A spin-8 Bose gas with collision energies 5, 3, 2, 3, 5, 8, 0, 5, 2: bounds for all particle numbers

N bosons of spin f = 8 share one spatial mode, so each has 17 states. With n_F the number of pairs of total spin F = 0, 2, 4, 6, 8, 10, 12, 14, 16,
H = 5 n₀ + 3 n₂ + 2 n₄ + 3 n₆ + 5 n₈ + 8 n₁₀ + 5 n₁₄ + 2 n₁₆.
Bound the ground-state energy E_N for every N, and the energy per pair e = lim 2E_N/N².

Bounds are rounded outwards (lower ones down, upper ones up), and the certificate's constant and x_F terms down. Gaps and percentages come from the printed numbers, and pair fractions are rounded to sum to 1.

The energy per pair is linear in the fractions x_F of pairs with each F, and any condensate bounds it from above. In one Zeeman state the x_F are squared Clebsch–Gordan coefficients, and the energies are about 2 for |8⟩, 3.452 for |7⟩, 2.055 for |6⟩, 3.881 for |5⟩, 3.777 for |4⟩, 3.459 for |3⟩, 3.222 for |2⟩, 3.250 for |1⟩ and 3.366 for |0⟩. The lowest has x = (0, 0, 0, 0, 0, 0, 0, 0, 1). Among all superpositions of two Zeeman states, the following have the two lowest interior minima. The state √p |7⟩ + √(1 − p) |5⟩ has at most (107/31) p² + 3.8813 (1 − p)² + 2.0292 p(1 − p), which is at most 2.332 at p = 0.541. The state √p |7⟩ + √(1 − p) |4⟩ has at most (107/31) p² + 3.7770 (1 − p)² + (2780/899) p(1 − p), which is at most 2.574 at p = 0.539. A search over all 17 amplitudes finds nothing below the best of these, so e ≤ 2.000, with x ≈ (0, 0, 0, 0, 0, 0, 0, 0, 1.000).

For k = 1, …, 16, the rank-k multipole's square, N + 2 Σ R_k(F) n_F with the 6j symbol R_k(F) = 17{8 8 F; 8 8 k}, isn't negative. So G_k = Σ R_k(F) x_F ≥ −1/(N − 1), which tends to 0. Minimizing over the x_F under such conditions bounds e from below. Start from e ≥ 0 at x₁₂ = 1, and each time impose the violated one that gains most. Only the closest runners-up are named, and bounds come from the unrounded minima.
1. G₆ = (136344 x₀ + 33787 x₂ − 57638 x₄ − 14231 x₆ + 48156 x₈ − 12701 x₁₀ − 29146 x₁₂ + 47489 x₁₄ + 10816 x₁₆)/136344 is −0.214 there. Imposing G₆ ≥ 0 gives e ≥ 0.880, at x₀ = 59/335 and x₁₂ = 276/335. In its place, G₇ (which was −0.31) would give 0.851, G₂ (which was −0.49) would give 0.826 and G₃ (which was −0.14) would give 0.455.
2. G₇ = (−511290 x₀ − 27807 x₂ + 214705 x₄ − 106035 x₆ − 79875 x₈ + 162565 x₁₀ − 159159 x₁₂ + 200265 x₁₄ + 16900 x₁₆)/511290 is −0.433 there. Imposing G₇ ≥ 0 gives e ≥ 1.669, at x₄ ≈ 0.0616, x₁₂ ≈ 0.1652 and x₁₆ ≈ 0.7732. In its place, G₁₅ (which was −0.18) would give 1.458, G₃ (which was −0.30) would give 1.158 and G₁₃ (which was −0.15) would give 1.101.
3. G₁₄ ≈ x₀ − 0.182 x₂ − 0.2851 x₄ + 0.3483 x₆ + 0.2886 x₈ + 0.0667 x₁₀ + 0.0055 x₁₂ + 0.0001 x₁₄ + 5×10⁻⁷ x₁₆ is −0.017 there. Imposing G₁₄ ≥ 0 gives e ≥ 1.785, at x₄ ≈ 0.063, x₆ ≈ 0.049, x₁₂ ≈ 0.132 and x₁₆ ≈ 0.756. In its place, G₈ (which was −0.0092) would give 1.704.
4. G₁₃ ≈ −x₀ + 0.3969 x₂ − 0.095 x₄ − 0.202 x₆ + 0.354 x₈ + 0.202 x₁₀ + 0.0282 x₁₂ + 0.001 x₁₄ + 5×10⁻⁶ x₁₆ is −0.0122 there. Imposing G₁₃ ≥ 0 gives e ≥ 1.800, at x₄ ≈ 0.012, x₆ ≈ 0.009, x₁₂ ≈ 0.104 and x₁₆ ≈ 0.875.
All 16 now hold. As Σ x_F = 1,
5 x₀ + 3 x₂ + 2 x₄ + 3 x₆ + 5 x₈ + 8 x₁₀ + 5 x₁₄ + 2 x₁₆ ≥ 1.8004 + 6.036 G₇ + 7.77 G₁₄ + 1.263 G₁₃ + 2.7286 x₀ + 2.4408 x₂ + 1.4533 x₈ + 3.507 x₁₀ + 0.833 x₁₄,
so for every N, 1.8004 N(N − 1) − 15.069 N ≤ 2E_N ≤ 2 N(N − 1). This certificate is rounded.

Unrounded, the best condensate has, for k ≤ 8, G₁ ≈ 0.89, G₂ ≈ 0.70, G₃ ≈ 0.49, G₄ ≈ 0.30, G₅ ≈ 0.17, G₆ ≈ 0.079, G₇ ≈ 0.033, G₈ ≈ 0.012. Its excess of 0.1996 over 1.8004 comes from the certificate's terms (multiplier times value in the unrounded state), led by 6.036·0.0331 for G₇ (100%).

Any q of the bosons have at least the q-particle ground energy, so that energy per pair also bounds e. It can be taken for the plain H, or after subtracting the best multiples of the G_k.
q | levels | e ≥, plain | e ≥, with G_k | gap | time
2 | 9 | 0.000 | 1.800 | 13% | 2 ms
3 | 41 | 1.163 | 1.823 | 12% | 0.1 s
4 | 177 | 1.413 | 1.851 | 9.7% | 0.3 s
Gaps are shares of 541/153 − 2.000, the gain over the mean pair energy. So 1.851 ≤ e ≤ 2.000, with the lower bound from the row q = 4, whose own certificate isn't printed.

At finite N, the bounds on E_N are:
N | ≥ (same certificate) | ≥ (linear program at this N) | ≤ (diagonalization) | ≤ (condensate)
4 | −19.4 | 1.6 | 8.5 | 12.0
5 | −19.7 | 4.0 | 16.0 | 20.0
6 | −18.3 | 7.5 | 25.3 | 30.0
8 | −9.9 | 21.9 | 50.3 | 56.0